Two-electron density-matrix bounds for tricarbon monoxide (CCCO), (12e, 11o)

The model geometry is linear, with these bond lengths in Å: C1–C2 1.28; C2–C3 1.30; C3–O 1.15. H is the Coulomb Hamiltonian of 12 electrons in the 11 natural orbitals of a ¹A₁ CASSCF/cc-pVDZ solution, with 7 inner orbitals (7 a₁) kept full. This finite model is defined by its integrals in double precision, and its lower bounds say nothing about the continuum.

Orbitals (C2v labels; main atomic weights):
1 (a₁): σ(C3–O); O 2p 64%, C3 2p 22%
2 (a₁): σ on C1; C1 2s 68%, C1 2p 30%
3 (b₁), 4 (b₂): π(C2–C3, C3–O); O 2p 45%, C3 2p 38%
5 (b₁), 6 (b₂): π(C1–C2); C2 2p 46%, O 2p 29%
7 (b₁), 8 (b₂): π*(C1–C2, C3–O); C1 2p 57%, C3 2p 25%
9 (b₁), 10 (b₂): π*(C–C, C–O); C3 2p 32%, C2 2p 31%, non-valence 11%
11 (a₁): σ*(C3–O); C3 2s 33%, O 2p 21%, C3 2p 20%, non-valence 12%

The determinant Φ with occupations |22222200000⟩ lies at −188.3361 hartree. E is H's lowest singlet eigenvalue, in millihartree (mEh) from there, and −E will be called the correlation energy. How closely does each positivity condition bound E, and what does it forbid?

Energy bounds are rounded outwards (lower ones down, upper ones up). The gaps and percentages that follow come from the printed numbers, and are rounded down where marked ≥.

⟨H⟩ is linear in the one- and two-electron density matrices (the moments), so its minimum under conditions that every state obeys is a lower bound, here certified in interval arithmetic. The minimizing moments are called the optimum. With annihilators a, occupations n = a†a and their total N, ⟨B†B⟩ ≥ 0 for any linear combination B of monomials aa (D), a†a† (Q) or a†a (G). For aaa (T1) or a†aa (T2), the three-electron terms cancel in ⟨B†B + BB†⟩ ≥ 0. The moments are spin-invariant, and obey the sum rules ⟨X(N − 12)⟩ = ⟨XS_z⟩ = 0 for X = 1 or a†a. So the 12 electrons form 21 singlet and 45 triplet pairs, and the 10 holes 15 and 30. The 1,081 distinct moments fill blocks of these sizes.
operators | A₁ | A₂ | B₁ | B₂
D, Q, spin 0 | 26 | 16 | 12 | 12
D, Q, spin 1 | 15 | 16 | 12 | 12
G, spin 0 | 41 | 32 | 24 | 24
G, spin 1 | 41 | 32 | 24 | 24
T1, spin 1/2 | 104 | 96 | 120 | 120
T1, spin 3/2 | 37 | 48 | 40 | 40
T2, spin 1/2 | 315 | 288 | 364 | 364
T2, spin 3/2 | 141 | 144 | 160 | 160

H couples Φ by V = 160 mEh to a function with occupations |22221111000⟩ that lies Δ = 836 above it, so those two alone reach about Δ/2 − √(V² + Δ²/4) = −30. Full CI (15,512 ¹A₁ functions) gives a state Ψ with the leading weights |22222200000⟩ 0.872, |22221111000⟩ 0.024, |22220220000⟩ 0.011, |22222002000⟩ 0.011, |20222220000⟩ 0.0045, |20222202000⟩ 0.0045 and occupations 1.979, 1.970, 1.964, 1.964, 1.926, 1.926, 0.092, 0.092, 0.034, 0.034, 0.021. Ψ proves E ≤ −198.81 and is numerically exact, so a lower bound's gap to that is its own slack. Among cheaper upper bounds, CISD (144 functions) gives −174, CISDT (904 functions) gives −182.6 and CISDTQ (3,482 functions) gives −197.20.

In the ladder, Pauli caps each spin orbital at one electron. An eigenvalue is the least value of a condition's mean square over B with coefficients of norm 1, and the last column has those below −10⁻⁵ of the next two conditions, at each optimum.
conditions | E ≥ | gap | gap over −E | seconds | eigenvalues
D | −15452 | 15253.19 | 7672% | 0.5 | Q −5.0, G −30
D+Pauli | −12658 | 12459.19 | 6267% | 0.5 | Q −1.0, G −10
DQ | −3999 | 3800.19 | 1911% | 0.6 | G −4.0, T1 −0.50
DG | −253.0 | 54.19 | 27% | 0.7 | Q −0.056, T1 −0.051
DQG | −231.7 | 32.89 | 17% | 1.0 | T1 −0.020, T2 −0.032
DQG+T1 | −216.44 | 17.63 | 8.9% | 2.2 | T2 −0.0099
DQG+T2 | −200.87 | 2.06 | 1.0% | 19 | T1 −0.00001
DQG+T1+T2 | −200.87 | 2.06 | 1.0% | 21 | –

D alone lets orbital 2 [σ on C1] hold 6.00 electrons, and Pauli closes 18% of the D gap.

The D+Pauli optimum violates Q, for example on orbital 2 [σ on C1]. For B = a†₂↑a†₂↓, B†B = (1−n₂↑)(1−n₂↓) = 1 − n₂↑ − n₂↓ + n₂↑n₂↓ has the mean 0.015 in Ψ, but −0.998 in that optimum. In all, Q closes 69% of the D+Pauli gap. Imposing this inequality alone gives E ≥ −12023, or 7.3% of the gain from Q.

The DQ optimum violates G, for example on orbitals 2 [σ on C1] and 11 [σ*(C3–O)]. For B = a†₂↑a₁₁↓, B†B = (1−n₂↑)n₁₁↓ = n₁₁↓ − n₂↑n₁₁↓ has the rounded mean 0.000 in Ψ, but −1.092 in that optimum. In all, G closes 99.1% of the DQ gap. Imposing this inequality alone gains next to nothing. All of G on these 2 orbitals gives E ≥ −3993, or 0.2% of the gain from G.

The DG optimum violates Q, for example on orbitals 2 [σ on C1] and 7, 8 [π*(C1–C2, C3–O)]. Take B₁ = a†₈↑a†₈↓, B₂ = a†₇↑a†₇↓ and B₃ = a†₂↑a†₂↓.
rounded mean of | Ψ | DG
B₁†B₁ = (1−n₈↑)(1−n₈↓) = 1 − n₈↑ − n₈↓ + n₈↑n₈↓ | 0.930 | 0.916
B₂†B₂ = (1−n₇↑)(1−n₇↓) = 1 − n₇↑ − n₇↓ + n₇↑n₇↓ | 0.930 | 0.916
B₃†B₃ = (1−n₂↑)(1−n₂↓) = 1 − n₂↑ − n₂↓ + n₂↑n₂↓ | 0.015 | 0.018
B₁†B₂ = a₈↓a₈↑a†₇↑a†₇↓ = a†₇↑a†₇↓a₈↓a₈↑ | 0.007 | 0.020
B₁†B₃ = a₈↓a₈↑a†₂↑a†₂↓ = a†₂↑a†₂↓a₈↓a₈↑ | −0.067 | −0.134
B₂†B₃ = a₇↓a₇↑a†₂↑a†₂↓ = a†₂↑a†₂↓a₇↓a₇↑ | −0.067 | −0.134
For B = B₁ + B₂ + 5B₃, the last column gives ⟨B†B⟩ = 0.916 + 0.916 + 25×0.018 + 2×0.020 − 10×0.134 − 10×0.134 = −0.358, against 0.909 in Ψ. In all, Q closes 39% of the DG gap. Imposing this 3×3 block alone gives E ≥ −251.9, or 5.2% of the gain from Q. All of Q on these 3 orbitals gives E ≥ −251.7, or 6.1% of that gain.

The DQG optimum violates T1, for example on orbitals 2 [σ on C1], 5, 6 [π(C1–C2)] and 7, 8 [π*(C1–C2, C3–O)]. Take B₁ = a₆↑a₅↑a₂↑ and B₂ = a₈↑a₇↑a₂↑ (braces are anticommutators).
rounded mean of | Ψ | DQG
{B₁†, B₁} = n₂↑n₅↑n₆↑ + (1−n₂↑)(1−n₅↑)(1−n₆↑) = 1 − n₂↑ − n₅↑ − n₆↑ + n₂↑n₅↑ + n₂↑n₆↑ + n₅↑n₆↑ | 0.919 | 0.906
{B₂†, B₂} = n₂↑n₇↑n₈↑ + (1−n₂↑)(1−n₇↑)(1−n₈↑) | 0.010 | 0.000
{B₁†, B₂} = [n₂↑ + (1−n₂↑)]a†₅↑a†₆↑a₈↑a₇↑ = a†₅↑a†₆↑a₈↑a₇↑ | 0.067 | 0.070
In the last column B₂ has a mean square of about zero, which by Cauchy–Schwarz leaves no room for such a cross term. For B = B₁ − 8B₂, ⟨B†B + BB†⟩ = 0.906 + 64×0.000 − 16×0.070 = −0.214, against 0.487 in Ψ. In all, T1 closes 46% of the DQG gap. Imposing this 2×2 block alone gains next to nothing. All of T1 on these 5 orbitals gives E ≥ −231.2, or 3.3% of the gain from T1.

The DQG optimum violates T2, for example on orbitals 1 [σ(C3–O)], 3 [π(C2–C3, C3–O)], 5 [π(C1–C2)], 9 [π*(C–C, C–O)] and 11 [σ*(C3–O)]. Take B₁ = a†₁↑a₅↑a₃↑ and B₂ = a†₁₁↑a₉↑a₅↑.
rounded mean of | Ψ | DQG
{B₁†, B₁} = (1−n₁↑)n₃↑n₅↑ + n₁↑(1−n₃↑)(1−n₅↑) = n₁↑ − n₁↑n₃↑ − n₁↑n₅↑ + n₃↑n₅↑ | 0.0095 | 0.0126
{B₂†, B₂} = n₅↑n₉↑(1−n₁₁↑) + (1−n₅↑)(1−n₉↑)n₁₁↑ | 0.0085 | 0.0013
{B₁†, B₂} = −[n₅↑ + (1−n₅↑)]a†₃↑a†₁₁↑a₉↑a₁↑ = −a†₃↑a†₁₁↑a₉↑a₁↑ | −0.0064 | −0.0082
In the last column the cross term's size exceeds the Cauchy–Schwarz limit √(0.0126×0.0013) = 0.0040. For B = B₁ + 2B₂, ⟨B†B + BB†⟩ = 0.0126 + 4×0.0013 − 4×0.0082 = −0.0150, against 0.0179 in Ψ. In all, T2 closes 94% of the DQG gap. Imposing this 2×2 block alone gains next to nothing. All of T2 on these 5 orbitals gives E ≥ −230.9, or 2.6% of the gain from T2.

The DQG+T1 optimum violates T2, for example on orbitals 2 [σ on C1] and 5 [π(C1–C2)]. For B = a†₂↓a₅↑a₂↑, {B†, B} = n₂↑(1−n₂↓)n₅↑ + (1−n₂↑)n₂↓(1−n₅↑) = n₂↓ − n₂↑n₂↓ + n₂↑n₅↑ − n₂↓n₅↑ has the rounded mean 0.0000 in Ψ, but −0.0005 in that optimum. In all, T2 closes 88% of the DQG+T1 gap. Imposing this inequality alone gains next to nothing. All of T2 on these 2 orbitals gains next to nothing.

The optima's moments, here and above, are uncertified. In this selection, n with no arrow counts both spins, and S is an orbital's spin.
rounded mean of | Ψ | DQG+T1+T2 | DQG+T1 | DQG | DQ
n₁ | 1.979 | 1.979 | 1.977 | 1.975 | 1.002
n₂ | 1.970 | 1.969 | 1.962 | 1.946 | 1.000
n₃, n₄ | 1.964 | 1.962 | 1.956 | 1.953 | 1.359
n₅, n₆ | 1.926 | 1.922 | 1.913 | 1.910 | 1.025
n₇, n₈ | 0.092 | 0.096 | 0.112 | 0.122 | 1.034
n₉, n₁₀ | 0.034 | 0.035 | 0.038 | 0.043 | 1.083
n₁₁ | 0.021 | 0.022 | 0.024 | 0.024 | 0.998
a†₇↑a†₇↓a₅↓a₅↑ | −0.106 | −0.108 | −0.116 | −0.125 | −0.088
a†₇↑a†₇↓a₂↓a₂↑ | −0.067 | −0.068 | −0.075 | −0.083 | 0.028
a†₁₁↑a†₁₁↓a₁↓a₁↑ | −0.056 | −0.056 | −0.059 | −0.057 | 0.000
S₅·S₇ | −0.019 | −0.019 | −0.022 | −0.019 | 0.038
S₁·S₁₁ | −0.009 | −0.009 | −0.009 | −0.009 | −0.001

So −200.87 ≤ E ≤ −198.81. CISD provably holds at least 174/231.7 ≥ 75.0% of the correlation energy by DQG, and 174/200.87 ≥ 86.6% by DQG+T1+T2.